A random-field ferromagnet on the diamond lattice, repeating every 24 sites

The infinite diamond lattice has sites (0,0,0), (1,1,1), repeated with periods (2,2,0), (2,0,2) and (0,2,2), with metric R² = x² + y² + z². Spins σ = ±1 have H = −Σ J σσ′ − Σ η σ, with bonds on the pairs at R² = 3. The couplings have periods (6,6,0), (4,0,4) and (0,4,4). A cell's sites are a (0,0,0), b (2,2,0), c (4,4,0), d (1,1,1), e (3,3,1), f (5,5,1), g (2,0,2), h (0,2,2), i (4,2,2), j (2,4,2), k (6,4,2), l (4,6,2), m (3,1,3), n (1,3,3), o (5,3,3), p (3,5,3), q (7,5,3), r (5,7,3), s (2,2,4), t (4,4,4), u (6,6,4), v (3,3,5), w (5,5,5), x (7,7,5). Two letters name a bond, which may cross into the next cell. Unless listed, J = 1 and η = 0.

Sample 1: η = −1 on c, k; η = 1 on u; η = −2 on g, t; η = 2 on o; η = −3 on f; η = 3 on l; η = −4 on a, h; η = 4 on s, v.
Sample 2: η = −1 on i, j; η = 1 on e, u; η = −2 on f, s; η = 2 on b, k; η = −3 on q, x; η = 3 on m, v, w.
Sample 3: η = −1 on n, t; η = 1 on d, e, x; η = 2 on b, j, p; η = −3 on g, h, k, w; η = 4 on c.
Sample 4: η = 1 on n; η = −2 on d, u, w; η = 2 on a, l, o; η = −3 on q; η = 3 on i, j; η = −4 on h.

Bound each sample's ground-state energy per cell, E₀, over all configurations of the infinite lattice.

Per cell, E = −S + 2W, where S is the sum of the strengths |J| and |η|, and W is that sum over the broken (positive) terms. A path of bonds between opposite fields, written [a…b], must break a bond or an end's field. If such paths are weighted so that those through each term add to at most its strength, their total weight is at most W. Those tried here repeat no letter and have at most 6 terms.

Sample 1 has S = 79. Its shortest candidates have 3 terms ([fl], [gv], [hv], [ko], [ot], [tv]), and the best weights give W ≥ 6. Breaking fl, gv, hv, ko, ot, tv in every cell would pay for these, but gives [ans] no break. Allowing up to 4, 5 terms (29, 71 candidates) gives 11, 12.
The certificate puts weight 1 on [fl], [gv], [hv], [tv], [ams], [fko], [gqu], [hns], [hrl], [kxs], [lpt], [cebo]. So E₀ ≥ −79 + 2·12 = −55.
Setting σ = +1 only on s, v breaks gv, hv, ms, ns, sx, tv, l, o, u (a single letter is a field), so W = 12 and E₀ = −55. The shortest paths proved 50% of W.

Sample 2 has S = 75. Its shortest candidates have 3 terms ([ei], [ej], [fk], [im], [iw], [jw], [kq], [kx], [ms], [qu], [sv], [ux]), and the best weights give W ≥ 7. Breaking ms, sv, i, j, k, u in every cell would pay for these, but gives [ecf] no break. Allowing up to 4, 5 terms (30, 85 candidates) gives 11, 12.
The certificate puts weight 1 on [fk], [iw], [jw], [kx], [ms], [qu], [sv], [ecq], [fam], [mgq], [wux], [bplx]. So E₀ ≥ −75 + 2·12 = −51.
Setting σ = +1 on the whole cell breaks f, i, j, q, s, x, so W = 12 and E₀ = −51. The shortest paths proved 58% of W.

Sample 3 has S = 75. Its shortest candidates have 3 terms ([dg], [dh], [jn], [jw], [kx], [pt]), and the best weights give W ≥ 5. Breaking jn, jw, kx, pt, d in every cell would pay for these, but gives [bot] no break. Allowing up to 4, 5 terms (28, 100 candidates) gives 11, 12.
The certificate puts weight 1 on [dh], [jw], [jn], [kx], [pt], [bok], [bdg], [cfk], [cqg], [eiw], [cruw], [hrlp]. So E₀ ≥ −75 + 2·12 = −51.
Setting σ = +1 only on b, c, e, j, p breaks bd, bo, cf, cq, cr, ei, jn, jw, lp, pt, d, x, so W = 12 and E₀ = −51. The shortest paths proved 42% of W.

Sample 4 has S = 74. Its shortest candidates have 3 terms ([ad], [hn], [iw], [jw]), and the best weights give W ≥ 4. Breaking ad, hn, iw, jw in every cell would pay for these, but gives [dbo] no break. Allowing up to 4, 5, 6 terms (19, 69, 202 candidates) gives 8, 12, 13.
The certificate puts weight 1 on [hn], [jw], [adh], [hrl], [iwu], [lxu], [okq], [dgmi], [dbej], [iecq], [jptw], [amsvh], [otvgq]. So E₀ ≥ −74 + 2·13 = −48.
Setting σ = +1 on the whole cell breaks d, h, q, u, w, so W = 13 and E₀ = −48. The shortest paths proved 31% of W. A ground state can break terms with spare strength only at zero density, and here these are af, an, bo, bp, cf, cr, fk, fl, io, jn, kx, lp, ns, qu, ru, sx.

All this took 0.1 s, with the cell's paths already listed.